Heat-bath dynamics of a binary source with two bits of memory

A doubly infinite stationary sequence of bits continues with a 1 after 00, 01, 10 and 11 with probabilities 1/4, 1/2, 2/3 and 1/2. At rate 1 each site is redrawn given all the others. Bound the generator's gap Δ in equilibrium.

All bounds are rounded outwards (lower ones down, upper ones up), and net rates are rounded down. The percentage width comes from the printed bounds, as does the percentage after “at least”, which is rounded down.

Minus the generator is H = Σhᵢ, with projectors hᵢ = 1 − (conditional average over site i). In each context, with a dot for that site, the odds of 0:1 are
81:8 in 00·00
27:16 in 00·01 10·00
3:2 in 00·10 00·11 01·00 11·00
1:4 in 01·01 10·10 10·11 11·01
4:3 in 01·10 01·11 11·10 11·11
9:32 in 10·01

Path coupling gives Δ ≥ κ if a one-site difference between two copies always heals faster, by κ, than it spreads. It spreads to a neighbour at the difference of that neighbour's two flip rates. The worst contexts, one for each net rate:
context | healing rate | spreading rates at offsets −2,−1,1,2 | net
0000·0001 | 1 | 1080/3827, 138/445, 138/445, 720/1763 | −0.311
0000·0010 | 1 | 1080/3827, 138/445, 92/215, 2/5 | −187/445
1000·0001 | 1 | 720/1763, 138/445, 138/445, 720/1763 | −0.438
0100·0001 | 1 | 2/5, 92/215, 138/445, 720/1763 | −0.547
0100·0010 | 1 | 2/5, 92/215, 92/215, 2/5 | −141/215
So it fails.

H² is H plus anticommutators, and only nearby ones can be negative. They obey {hᵢ,hⱼ} ≥ −c(hᵢ + hⱼ), with c the largest canonical correlation below 1 between the two sites, given the rest. The leading cases at each distance, one for each nonzero value:
context | joint weights | c²
00··00 | [[243,24], [24,16]] | 3312²/(267·40·267·40) = 19044/198025
00··01 | [[81,48], [8,32]] | 2208²/(129·40·89·80) = 12696/95675
00··10 | [[27,18], [16,12]] | 36²/(45·28·43·30) = 6/7525
01··01 | [[9,32], [6,24]] | 24²/(41·30·15·56) = 4/7175
01··10 | [[1,4], [4,3]] | 13²/(5·7·5·7) = 169/1225
10··01 | [[27,16], [16,64]] | 1472²/(43·80·43·80) = 8464/46225
00·0·00 | [[2187,216], [216,128]] | 233280²/(2403·344·2403·344) = 0.0796
00·0·01 | [[729,432], [72,256]] | 155520²/(1161·328·801·688) = 0.115
00·0·10 | [[81,54], [8,32]] | 2160²/(135·40·89·86) = 0.113
01·0·01 | [[27,16], [18,64]] | 1440²/(43·82·45·80) = 0.163
01·0·10 | [[3,2], [2,8]] | 20²/(5·10·5·10) = 4/25
10·0·01 | [[243,144], [144,512]] | 103680²/(387·656·387·656) = 0.167
So c ≤ 92/215 and 0.409 at distances 1 and 2: H² ≥ (1 − 2Σc)H has coefficient −0.674 and fails.

The transfer matrix on 00, 01, 10, 11 is [[9,3,0,0], [0,0,6,6], [4,8,0,0], [0,0,6,6]]/12. From x(x − 1)(24x² − 6x − 5) = 0 its top eigenvalue is 1, with left vector (4, 3, 3, 3) and right (1, 1, 1, 1). So P(000) = 3/13, P(001) = 1/13, P(010) = 3/26, P(011) = 3/26, P(100) = 1/13, P(101) = 2/13, P(110) = 3/26, P(111) = 3/26.

Upper bounds. A test function Σₓe^(ikx)uₓ gives Δ ≤ f/S, its Dirichlet form over its variance, per site. Below, [w] is 1 where the string w occurs and 0 elsewhere. For u = [00] at k = 0, f sums probability × rate × |change|² over one direction of each move that contributes: 00(1→0)00 1/78 × 81/89 × 4; 00(1→0)01 1/39 × 27/43 × 4; 00(1→0)1 1/26 × 3/5 × 1; 10(1→0)00 1/39 × 27/43 × 4; 10(1→0)01 2/39 × 9/41 × 4; 10(1→0)1 1/13 × 1/5 × 1; 1(1→0)00 1/26 × 3/5 × 1; 1(1→0)01 1/13 × 1/5 × 1. S is the Fourier sum of the covariances at all distances, and both come from unrounded values. The best few distinct bounds from each length of string, with k the best multiple of π/2 or π/3 for each u:
u | mean | covariance at distance 0, 1, … | k | S | f | Δ ≤
[0] | 7/13 | 42/169, 3/169, 19/338 | 0 | 1110/2197 | 0.198 | 0.392
[00] | 4/13 | 36/169, 23/169, 53/676 | 0 | 1932/2197 | 0.2974 | 0.339
[01] | 3/13 | 30/169, −9/169, 4/169 | π | 114/325 | 0.275 | 0.784
[000] | 3/13 | 30/169, 81/676, 207/2704 | 0 | 1740/2197 | 0.291 | 0.368
[101] | 2/13 | 22/169, −4/169, 14/507 | π | 6/25 | 0.174 | 0.725
[0000] | 9/52 | 387/2704, 135/1352, 729/10816, 0.0431 | 0 | 0.6885 | 0.2866 | 0.417
Optimizing u on 3, 4, 5, 7, 9 sites (4, 8, 16, 64, 256 parameters, 0.3 s) gives Δ ≤ 0.318, 0.3146, 0.3140, 0.3135, 0.3133 at k = 0.

Lower bounds. Let εₘ be the least nonzero level of m consecutive terms with the worst fixed boundary. Terms more than 2 apart commute, so their products are ≥ 0, and ‖h‖ ≤ 1. Squaring the block and adding its translates, as Knabe did, then gives Δ ≥ (mεₘ − 2²)/(m − 2), which no length below makes positive. A semidefinite program also finds a γ for which H² − γH splits into positive m-term pieces and positive distant products, so Δ ≥ γ.
m | largest matrix | εₘ ≥ | that boundary | unknowns in the program | γ | seconds
3 | 8 | 0.5519 | 00…01 | 96 | 0.265 | 0.05
4 | 16 | 0.4727 | 00…00 | 448 | 0.286 | 0.1
5 | 32 | 0.4239 | 00…00 | 1920 | 0.298 | 2
6 | 64 | 0.3930 | 00…00 | 7936 | 0.3055 | 88
7 | 128 | 0.3728 | 00…00 | – | not run | 0.1
8 | 256 | 0.3592 | 00…00 | – | not run | 0.5

So 0.3055 ≤ Δ ≤ 0.3133, a width of 2.5% of the upper bound. The level ε₈ exceeds Δ by at least 14%.